A quantum Hall bilayer at total filling 4/5 of a Landau level that is 75% n = 1 and 25% n = 0, with bare Coulomb repulsion

Spin-polarized electrons, half in each of two infinite planes, are confined to a Landau level that is 75% n = 1 and 25% n = 0, at total filling ν = 4/5, with no tunnelling. Lengths are in magnetic lengths ℓ, and energies in e²/ℓ. The pair potential is v(r) = 1/r, with transform v̂(k) = 2π/k. The level's form factor is F = 1 − (3/8)x, with x = k². Between the layers it is v_o = v(√(r² + d²)), for separations d = 0.5, 1 and 4. We bound ε, the least interaction energy per particle less the uniform mean field, in this projected model.

Bounds are rounded outwards: lower ones and their terms down, and upper ones (the trial states' energies) up. Gaps and percentages come from the printed numbers.

A particle has on average aₘ ≥ 0 partners of relative angular momentum m in its own layer, and bₘ ≥ 0 in the other. The guiding centres Rⱼ have three nonnegative structure factors s = ⟨|Σⱼσⱼ exp(ik·Rⱼ)|²⟩/N, averaged over angles. In s₊, σ = 1 and the mean density's peak is removed; in s₋, σ = ±1 by layer; and in sₓ, σ flips the layer. With [f] = ∫s f exp(−x/2) dx, x = k² and Laguerre's Lₘ(x),

aₘ = 4/5 − 2(−1)ᵐ + ([Lₘ]₊ + [Lₘ]₋)/2, bₘ = 4/5 + ([Lₘ]₊ − [Lₘ]₋)/2, [Lₘ]ₓ = (−1)ᵐ(2 − bₘ).

The last relation holds because swapping a pair's labels is, by the statistics, swapping its positions. Likewise aₘ = 0 for even m. With U_± = F²(v̂ ± v̂_o)/(8π), ε = ε₀ + ([U₊]₊ + [U₋]₋)/2, where ε₀ = −½∫(U₊ + U₋) exp(−x/2) dx = −0.4211, rounded down. Since s ≥ 0, any W ≤ U has [W] ≤ [U], and any Y ≥ 0 has [Y] ≥ 0. A certificate is a W whose moment the constraints bound from below. Interval arithmetic proves each inequality for all x > 0.

d = 0.5.
W₊ = 0.0418L₀ + 0.01435L₁ + 0.02425L₂ + 0.0014L₃ = 0.0818 − 0.06705x + 0.02845x²/2 − 0.0014x³/6 ≤ U₊
W₋ = 0.0387L₀ + 0.01435L₁ + 0.02025L₂ + 0.0014L₃ = 0.0747 − 0.05905x + 0.02445x²/2 − 0.0014x³/6 ≤ U₋
Y = 0.0001L₀ ≥ 0

x | 0.5 | 1 | 2 | 2.8 | 3.1 | 4 | 7 | 10.6
U₊ | 0.3973 | 0.1569 | 0.0165 | 0.0005 | 0.0053 | 0.0427 | 0.3160 | 0.8131
W₊ | 0.0518 | 0.0287 | 0.0027 | 0.0005 | 0.0037 | 0.0263 | 0.2294 | 0.6915
U₋ | 0.0695 | 0.0384 | 0.0056 | 0.0002 | 0.0022 | 0.0198 | 0.1831 | 0.5462
W₋ | 0.0482 | 0.0276 | 0.0036 | 0.0001 | 0.0022 | 0.0192 | 0.1803 | 0.5445
Y | 0.0001 | 0.0001 | 0.0001 | 0.0001 | 0.0001 | 0.0001 | 0.0001 | 0.0001

So [W₊]₊ + [W₋]₋ − [Y]ₓ = 0.1868 − 0.1636ν + 0.0032b₀ + 0.0287a₁ + 0.004b₂ + 0.0028a₃, and ε ≥ −0.4211 + 0.0279 = −0.3932.

d = 1.
W₊ = 0.0425L₀ + 0.015L₁ + 0.025L₂ + 0.002L₃ = 0.0845 − 0.071x + 0.031x²/2 − 0.002x³/6 ≤ U₊
W₋ = 0.0415L₀ + 0.015L₁ + 0.024L₂ + 0.002L₃ = 0.0825 − 0.069x + 0.03x²/2 − 0.002x³/6 ≤ U₋

x | 0.5 | 1 | 2 | 2.9 | 3.2 | 4 | 7 | 12.5
U₊ | 0.3485 | 0.1336 | 0.0137 | 0.0013 | 0.0065 | 0.0355 | 0.2672 | 0.9895
W₊ | 0.0528 | 0.0287 | 0.0018 | 0.0008 | 0.0051 | 0.0272 | 0.2327 | 0.9678
U₋ | 0.1183 | 0.0617 | 0.0084 | 0.0009 | 0.0047 | 0.0270 | 0.2318 | 0.9335
W₋ | 0.0517 | 0.0282 | 0.0018 | 0.0004 | 0.0044 | 0.0252 | 0.2202 | 0.9127

So [W₊]₊ + [W₋]₋ = 0.198 − 0.169ν + 0.001b₀ + 0.03a₁ + 0.001b₂ + 0.004a₃, and ε ≥ −0.4211 + 0.0314 = −0.3897.

d = 4.
W₊ = 0.029L₀ + 0.007L₁ + 0.0205L₂ − 0.002L₄ = 0.0545 − 0.04x + 0.0085x²/2 + 0.008x³/6 − 0.002x⁴/24 ≤ U₊
W₋ = W₊ ≤ U₋

x | 0.5 | 1 | 1.8 | 2.9 | 4 | 9 | 9.1 | 10.2
U₊ | 0.2472 | 0.0994 | 0.0198 | 0.0011 | 0.0313 | 0.4701 | 0.4823 | 0.6247
W₊ | 0.0357 | 0.0200 | 0.0032 | 0.0009 | 0.0265 | 0.4640 | 0.4757 | 0.6016
U₋ | 0.2196 | 0.0959 | 0.0196 | 0.0011 | 0.0312 | 0.4700 | 0.4823 | 0.6247

So [W₊]₊ + [W₋]₋ = 0.162 − 0.109ν + 0.014a₁, and ε ≥ −0.4211 + 0.0374 = −0.3837.

Upper bounds come from Hartree–Fock states. In a coherent one every electron is in the layers' even superposition, and in a staggered one each layer has its own shifted copy of the pattern.

State | d = 0.5 | d = 1 | d = 4
coherent uniform occupation | −0.292 | −0.268 | −0.212
coherent stripes | −0.333 (period 5.2) | −0.307 (period 5.3) | −0.243 (period 5.3)
coherent triangular Wigner crystal | −0.343 (of holes) | −0.316 (of holes) | −0.249 (of holes)
coherent triangular crystal of 2-particle bubbles | −0.325 (of holes) | −0.300 (of holes) | −0.239 (of holes)
staggered stripes | −0.322 (period 5.5) | −0.319 (period 4.7) | −0.318 (period 4.4)
staggered triangular Wigner crystal | −0.336 | −0.336 | −0.336
staggered square Wigner crystal | −0.335 | −0.335 | −0.335
staggered square crystal of 2-particle bubbles | −0.331 | −0.324 | −0.316

Optimized lower bounds follow, first from the pair constraints up to a given m, and last with one group of them left out.

Constraints | d = 0.5 | d = 1 | d = 4 | Time
s ≥ 0 alone | −0.422 | −0.422 | −0.422 | –
m ≤ 1 | −0.422 | −0.422 | −0.422 | 0.09 s
m ≤ 3 | −0.393 | −0.389 | −0.388 | 0.2 s
m ≤ 5 | −0.390 | −0.385 | −0.383 | 0.2 s
m ≤ 7 | −0.389 | −0.385 | −0.383 | 0.2 s
m ≤ 11 | −0.389 | −0.384 | −0.382 | 0.4 s
m ≤ 15 | −0.389 | −0.384 | −0.382 | 0.5 s
m ≤ 19 | −0.389 | −0.384 | −0.382 | 0.8 s
m ≤ 19 without the statistics' zeros | −0.392 | −0.389 | −0.388 | –
m ≤ 18 without aₘ ≥ 0 | −0.392 | −0.387 | −0.385 | –
m ≤ 19 without bₘ ≥ 0 | −0.391 | −0.384 | −0.382 | –
m ≤ 19 without sₓ ≥ 0 | −0.389 | −0.384 | −0.382 | –

With gaps relative to the best trial energy:
At d = 0.5, −0.389 ≤ ε ≤ −0.343 (13%).
At d = 1, −0.384 ≤ ε ≤ −0.336 (14%).
At d = 4, −0.382 ≤ ε ≤ −0.336 (14%).

The first amplitudes at the relaxations' optima are uncertified, and 0 means under 0.0005.

m | 0 | 1 | 2 | 3 | 4 | 5 | 6 | 7
pseudopotential Vₘ in a layer | 0.647 | 0.469 | 0.409 | 0.304 | 0.258 | 0.228 | 0.207 | 0.191
d = 0.5, Vₘ across | 0.534 | 0.419 | 0.355 | 0.293 | 0.253 | 0.226 | 0.206 | 0.190
d = 0.5, aₘ | 0 | 0 | 0 | 2.08 | 0 | 4.09 | 0 | 0.52
d = 0.5, bₘ | 0 | 2.73 | 0 | 0.55 | 1.09 | 0.06 | 0 | 0.05
d = 1, Vₘ across | 0.449 | 0.371 | 0.318 | 0.275 | 0.243 | 0.219 | 0.201 | 0.187
d = 1, aₘ | 0 | 0 | 0 | 2.05 | 0 | 4.29 | 0 | 0.18
d = 1, bₘ | 0 | 2.75 | 0 | 0.67 | 0.65 | 0.04 | 0.44 | 0.46
d = 4, Vₘ across | 0.213 | 0.200 | 0.188 | 0.177 | 0.168 | 0.160 | 0.153 | 0.147
d = 4, aₘ | 0 | 0 | 0 | 2.04 | 0 | 4.33 | 0 | 0.11
d = 4, bₘ | 0.01 | 2.61 | 0.43 | 0.23 | 0.57 | 0.40 | 0.74 | 0